Confining the equilibrium size of ¹A₁ in two electrons on four charges 1/2 (pair of crossed bonds 3R/2 apart)

Two electrons move in the continuum around fixed point charges: the bonds X(1)–X(2) and X(3)–X(4) have length R and are perpendicular to each other and to the line between their midpoints, which are 3R/2 apart. In atomic units Ĥ = h₁ + h₂ + 1/r₁₂ + C/R, with h = −∇²/2 − (1/2)/r_X(1) − (1/2)/r_X(2) − (1/2)/r_X(3) − (1/2)/r_X(4). Here C/R is the centres' exact repulsion, so C is 2·(1/4)/1 + 4·(1/4)/1.658 ≈ 1.103. The point group is D2d, with X(1) at (0.35, −0.35, −0.75)R, X(2) at (−0.35, 0.35, −0.75)R, X(3) at (0.35, 0.35, 0.75)R and X(4) at (−0.35, −0.35, 0.75)R. E(R) is the lowest level in ¹A₁ (totally symmetric). Where is its minimum, with the shape held fixed?

Bounds are rounded outwards (lower ones down, upper ones up), C is rounded down in the bound for small R, and each chord's constant term comes from its rounded slope. Gaps and percentages come from the printed numbers, and the gaps are rounded up.

At each size, h is replaced by certified lower bounds on its levels, and 1/r₁₂ by the smaller (Q r₁₂ Q)⁻¹ on a set Q of orbital pairs. That is Bazley's lower bound on E, and it also gives a ρ below the next level. A normalized ψ of K correlated Gaussians gives the upper bound λ, with residual r = (Ĥ − λ)ψ. For a shift c that makes Ĥ + c positive, (Ĥ − E)(Ĥ − ρ)/(Ĥ + c) ≥ 0. This weighted form of Temple's inequality puts E within the gap μ(ρ + c)/(ρ − λ) of λ, for a certified μ ≥ ⟨r|(Ĥ + c)⁻¹|r⟩, rounded up far enough to cover the rounding of λ. An uncertified scan with a small basis locates the well and guides the choice of sizes. At R = 1.49, where ρ = −0.295 and c = 1.79:

K | λ | weighted gap
8 | −0.5661 | 0.00184·1.495/0.2711 ≤ 0.0102
16 | −0.56677 | 0.000276·1.495/0.27177 ≤ 0.00152
32 | −0.566857 | 3.19×10⁻⁵·1.495/0.271857 ≤ 0.000176
64 | −0.5668676 | 3.42×10⁻⁶·1.495/0.2718676 ≤ 0.0000189
128 | −0.56686868 | 5.24×10⁻⁷·1.495/0.27186868 ≤ 0.00000289

The well's lowest upper bound is U = −0.56686868, at R = 1.49. Other sizes, each with its own c, can do with fewer Gaussians where they lie well above that:

R | Bazley | ρ | K | λ | weighted gap | best lower bound L | seconds
0.55 | −0.0992 | 0.410 | 8 | −0.0753 | 0.00240·3.305/0.4853 ≤ 0.0164 | −0.0917 | 6.3
1.1 | −0.5523 | −0.204 | 16 | −0.53745 | 0.000249·1.844/0.33345 ≤ 0.00138 | −0.53883 | 7.4
1.38 | −0.5777 | −0.278 | 32 | −0.565352 | 3.20×10⁻⁵·1.573/0.287352 ≤ 0.000176 | −0.565528 | 12
1.458 | −0.5782 | −0.291 | 128 | −0.56678072 | 4.03×10⁻⁷·1.523/0.27578072 ≤ 0.00000223 | −0.56678295 | 73
1.477 | −0.5781 | −0.294 | 128 | −0.56686393 | 4.12×10⁻⁷·1.51/0.27286393 ≤ 0.00000228 | −0.56686621 | 84
1.49 | −0.5777 | −0.295 | 128 | −0.56686868 | 5.24×10⁻⁷·1.495/0.27186868 ≤ 0.00000289 | −0.56687157 | 80
1.494 | −0.5777 | −0.295 | 128 | −0.56686195 | 5.74×10⁻⁷·1.497/0.27186195 ≤ 0.00000317 | −0.56686512 | 89
1.515 | −0.5775 | −0.298 | 128 | −0.56676618 | 5.45×10⁻⁷·1.484/0.26876618 ≤ 0.00000301 | −0.56676919 | 90
1.61 | −0.5749 | −0.309 | 64 | −0.5652176 | 4.34×10⁻⁶·1.416/0.2562176 ≤ 0.0000240 | −0.5652416 | 22
2.05 | −0.5510 | −0.362 | 16 | −0.54448 | 0.000315·1.17/0.18248 ≤ 0.00202 | −0.54650 | 7.2
4.5 | −0.4186 | −0.339 | 8 | −0.41731 | 0.00111·0.656/0.07831 ≤ 0.00930 | −0.4186 | 5.1
9.5 | −0.3187 | −0.267 | 8 | −0.31702 | 0.000372·0.757/0.05002 ≤ 0.00563 | −0.3187 | 5.5

Scaling lengths by R turns R²Ĥ into a kinetic energy plus R times a fixed potential, so R²E is concave and lies above its chords. Between sizes a and b, R²(E − U) is therefore at least its own chord less |U|(R − a)(b − R). Give each size with L > U the reach w = R√((L − U)/|U|), rounded down. By Cauchy–Schwarz, E stays above U between two sizes whose reaches add up to more than the step between them:

R | L − U | w | w + next w, against the step
0.55 | 0.47516868 | 0.503 | 0.747 > 0.55
1.1 | 0.02803868 | 0.244 | 0.3111 > 0.28
1.38 | 0.00134068 | 0.0671 | 0.085 > 0.078
1.458 | 0.00008573 | 0.0179 | 0.02098 > 0.019
1.477 | 0.00000247 | 0.00308 | —
1.49 | −0.00000289 | no reach | —
1.494 | 0.00000356 | 0.00374 | 0.02374 > 0.021
1.515 | 0.00009949 | 0.02 | 0.1062 > 0.095
1.61 | 0.00162708 | 0.0862 | 0.4742 > 0.44
2.05 | 0.02036868 | 0.388 | 2.688 > 2.45
4.5 | 0.14826868 | 2.3 | 8.58 > 5
9.5 | 0.24816868 | 6.28 | —

For small R, uniting the centres and dropping the electrons' repulsion (1s², charge 2) gives E ≥ −4 + 1.103/R, which is at least −0.33 up to R = 0.3. Its reach there is 0.193, and 0.696 > 0.25 joins it to R = 0.55. For large R, the lowest level of h is above −0.2510 at R = 9.5 and never falls on stretching (Lieb and Simon), so from there on E ≥ −0.5020 > U. Over all R, then, E is lowest between R = 1.477 and 1.494 (±0.57%). The chords there, rounded down to R²E ≥ 1.24887146 − 1.68280741R and 1.25652738 − 1.68794561R, keep E above −0.5668800 and −0.5668716, so that minimum is in [−0.5668800, −0.56686868]. The minimum is between 0.31686868 and 0.3168800 below separated centres with one 1s electron on a charge 1/2 and one 1s electron on another charge 1/2 (−1/8 − 1/8 = −0.25), a depth known to ±0.0018%. Other ways of breaking up, or of changing shape, may lie lower. Bazley's bounds alone first exceed U at R = 1.1 and 2.05, going outwards.